Building the Kantorovich potential of five electrons on 11 sites of a face-centred cubic lattice

A finite lattice model has five electrons, at most one per site. With coordinates in units of 1/√2, the sites are A (1,2,0), B (3,2,0), C (2,0,1), D (3,1,1), E (0,2,1), F (2,2,1), G (4,2,1), H (1,3,1), J (3,3,1), K (2,1,2), L (3,2,2). The Coulomb pair energy 60/r is rounded to w = 60, 42, 35, 30, 27, 21 at squared distances r² = 1, 2, 3, 4, 5, 8. The mean occupations are ρ = A 0.4, B 0.7, C 0.4, D 0.5, E 0.3, F 0.4, G 0.7, H 0.3, J 0.6, K 0.3, L 0.4. A plan is a mixture of configurations (lists of occupied sites) with these means, and V is the least mean repulsion of any plan. No quantum state with these occupations has less.

The pair energies are
   B  C  D  E  F  G  H  J  K  L
A 42 35 35 60 60 27 60 35 35 30
B    35 60 27 60 60 35 60 35 42
C       60 30 42 30 27 27 60 35
D          27 60 60 30 42 60 60
E             42 21 60 27 35 27
F                42 60 60 60 60
G                   27 60 35 60
H                      42 35 35
J                         35 60
K                            60

Given any potential u on the sites, call a configuration's repulsion minus its sum of u its net energy. If c is the lowest of the 462 net energies, averaging gives V ≥ c + Σ u_i ρ_i. Start from the potential of ρ less the one unit of charge nearest the site (its own first), rounded: u = A 147, B 191, C 136, D 200, E 113, F 215, G 179, H 143, J 185, K 165, L 188. The lowest is ADGJK, with c = 424 − 147 − 200 − 179 − 185 − 165 = −452, so V ≥ −452 + 870.7 = 418.7.

If every lowest configuration has at most k electrons in a set S, but ρ(S) > k, raising u on S by δ gains δ(ρ(S) − k), until a fuller configuration ties. Each step scans many sets for an S with a large gain. It lists the configurations that are lowest, then one that ties with them soonest and its present net energy. A site written twice counts double, and is raised by 2δ.
1. S = ABF has ρ = 1.5 but gets 1 from ADGJK. ABDJK has 2 there, at 439 − 147 − 191 − 200 − 185 − 165 = −449, so δ = 3. Now u = (150, 194, 136, 200, 113, 218, 179, 143, 185, 165, 188), c = −455, V ≥ 420.2.
2. S = ACEFL has ρ = 1.9 but gets 1 from ABDJK, ADGJK. BCGHL has 2 there, at 386 − 194 − 136 − 179 − 143 − 188 = −454, so δ = 1. Now u = (151, 194, 137, 200, 114, 219, 179, 143, 185, 165, 189), c = −456, V ≥ 421.1.
3. S = ABFG has ρ = 2.2 but gets 2 from ABDJK, ADGJK, BCGHL, DEFGJ. ABCGL has 3 there, at 396 − 151 − 194 − 137 − 179 − 189 = −454, so δ = 2. Now u = (153, 196, 137, 200, 114, 221, 181, 143, 185, 165, 189), c = −460, V ≥ 421.5.
4. S = ABFGHJJL has ρ = 4.1 but gets at most 4 from ABCGL, ABDJK, ABFGK, ACFGL, ADGJK, BCEFG, BCFGH, BCGHL, BEFGK, BEFGL, DEFGJ. ABCJL has 5 there, at 401 − 153 − 196 − 137 − 185 − 189 = −459, so δ = 1. Now u = (154, 197, 137, 200, 114, 222, 182, 144, 187, 165, 190), c = −464, V ≥ 421.6.

The lowest configurations can now be mixed into ρ, and such a plan attains the bound:
probability | configuration | repulsion | sum of u
0.3 | ABDJK | 42 + 35 + 35 + 35 + 60 + 60 + 35 + 42 + 60 + 35 = 439 | 903
0.3 | BCGHL | 35 + 60 + 35 + 42 + 30 + 27 + 35 + 27 + 60 + 35 = 386 | 850
0.2 | DEFGJ | 27 + 60 + 60 + 42 + 42 + 21 + 27 + 42 + 60 + 60 = 441 | 905
0.1 | ACFGJ | 35 + 60 + 27 + 35 + 42 + 30 + 27 + 42 + 60 + 60 = 418 | 882
0.1 | BEFGL | 27 + 60 + 60 + 42 + 42 + 21 + 27 + 42 + 60 + 60 = 441 | 905
Hence V = 0.3·439 + 0.3·386 + 0.2·441 + 0.1·418 + 0.1·441 = 421.6, which is 88.53 below the mean field, Σ_{i<j} w_ij ρ_i ρ_j = 510.13. Relative to that 88.53, the gap was 3.3% initially, 1.6% after step 1, 0.56% after step 2 and 0.11% after step 3.

A state with this density exceeds V by its mean net energy above c. The next configurations are BCEFG (1 above), BEFGK (1 above), ABDJL (2 above), ABFGL (2 above), ABGKL (2 above) and BCFGL (2 above). So any state with this density, quantum or classical, whose repulsion is at most 421.7 has at least 90% of its probability on the twelve lowest ones.